The lowest band of a two-dimensional electron in a reversing magnetic field

H = −∂²/∂x² + (−i∂/∂y − A(x))² acts in the continuum plane. The field B = A′ is −1 for x < 0, 0 for 0 < x < 2 and 1 for x > 2, and A(0) = 0. Enclose E, the bottom of the spectrum.

Bounds are rounded outwards (lower ones down, upper ones up), and the least values of G and the parabolas' minima are rounded down. Gaps come from the printed numbers.

Here A = −x, 0 and x − 2 in turn. For ψ = e^(iky)f(x), the potential for f is (A − k)², with lowest level E(k). The commutator of the two velocities gives H ≥ B ≥ −1. Dropping the field altogether gives 0.

From above, take f = 8 + 2x − x² on −2 < x < 4, and 0 elsewhere.
x | ∫f² | ∫f′² | ∫Af² | ∫A²f²
−2 to 0 | 272/5 | 104/3 | 464/15 | 2816/105
0 to 2 | 752/5 | 8/3 | 0 | 0
2 to 4 | 272/5 | 104/3 | 464/15 | 2816/105
The best k is ⟨A⟩ ≈ 0.2387, with energy 0.2778 + 0.2069 − 0.0570, so E ≤ 0.428.

At k = 0.2, for any continuous F, expanding ∫(f′ + Ff)² ≥ 0 bounds E(k) by the least of G = F′ − F² + (A − 0.2)².
x | F | G | least
below −1 | −0.26 + 0.8x | 0.7724 + 0.816x + 0.36x² | 0.310
−1 to −0.75 | −0.26 + 0.8x | 0.7724 + 0.816x + 0.36x² | 0.316
−0.75 to −0.5 | −0.29 + 0.76x | 0.7159 + 0.8408x + 0.4224x² | 0.322
−0.5 to −0.25 | −0.33 + 0.68x | 0.6111 + 0.8488x + 0.5376x² | 0.321
−0.25 to 0 | −0.36 + 0.56x | 0.4704 + 0.8032x + 0.6864x² | 0.312
0 to 0.25 | −0.36 + 0.4x | 0.3104 + 0.288x − 0.16x² | 0.310
0.25 to 0.5 | −0.35 + 0.36x | 0.2775 + 0.252x − 0.1296x² | 0.332
0.5 to 0.75 | −0.33 + 0.32x | 0.2511 + 0.2112x − 0.1024x² | 0.331
0.75 to 1 | −0.3 + 0.28x | 0.23 + 0.168x − 0.0784x² | 0.311
1 to 1.25 | −0.3 + 0.28x | 0.23 + 0.168x − 0.0784x² | 0.317
1.25 to 1.5 | −0.3 + 0.28x | 0.23 + 0.168x − 0.0784x² | 0.305
1.5 to 1.75 | −0.36 + 0.32x | 0.2304 + 0.2304x − 0.1024x² | 0.320
1.75 to 2 | −0.43 + 0.36x | 0.2151 + 0.3096x − 0.1296x² | 0.315
2 to 2.25 | −0.67 + 0.48x | 4.8711 − 3.7568x + 0.7696x² | 0.314
2.25 to 2.5 | −0.76 + 0.52x | 4.7824 − 3.6096x + 0.7296x² | 0.317
2.5 to 2.75 | −0.76 + 0.52x | 4.7824 − 3.6096x + 0.7296x² | 0.318
2.75 to 3 | −0.65 + 0.48x | 4.8975 − 3.776x + 0.7696x² | 0.333
above 3 | −2.21 + x | 0.9559 + 0.02x | 1.015
So E(0.2) ≥ 0.305, against an uncertified estimate of 0.363.

Outside −2.5 ≤ k ≤ 2.5, |A − k| ≥ 2.5 for 0 ≤ x ≤ 2. Any zero of A − k then has 2.5 magnetic lengths of uniform field on each side. Cut out with Neumann ends, that oscillator starts above 0.98|B|, and the potential is higher everywhere else, so E(k) ≥ 0.98. In between, E(k) − k² is a minimum of functions linear in k, so it's concave and lies above its chords. Fine step potentials bound E(k) at each node:
k | E(k) ≥ | parabola below E back to the last node (rounded) | its minimum
−2.5 | 7.013 | – | –
0.1 | 0.368 | k² − 0.1558k + 0.3736 | 0.367 at 0.08
0.19 | 0.363 | k² − 0.3456k + 0.3926 | 0.362 at 0.173
0.3 | 0.373 | k² − 0.3991k + 0.4027 | 0.362 at 0.20
1 | 0.746 | k² − 0.76714k + 0.51314 | 0.366 at 0.38
1.7 | 0.981 | k² − 2.3643k + 2.1103 | 0.712 at 1.18
2.5 | 0.999 | k² − 4.1775k + 5.1928 | 0.829 at 2.09
The weakest stretch, 0.1 to 0.19, gives E ≥ 0.362.

Finite elements at k = 0.184 give E ≤ 0.363296. Adding nodes where the bound is weakest, with each E(k) bounded to five places:
nodes | weakest k | lower | gap/max abs(B) | seconds
2 | 0.60 | −2.7 | 3.1 | 0.9
4 | 1.67 | 0.303 | 0.060 | 2
7 | 0.18 | 0.36310 | 2.0e-4 | 2
8 | 0.20 | 0.363243 | 5.3e-5 | 3
With 8 nodes, the parabolas stay above the unrounded upper bound outside [0.17, 0.3], so any minimizing k lies there.

At k = 0.184, ⟨x⟩ ≈ 1.00, ⟨(A − k)²⟩ ≈ 0.122 and E″ ≈ 1.6, and the regions hold 0.17765, 0.64470 and 0.17765 of the state (uncertified). The band dips at least 0.636 below the bulk Landau level 1.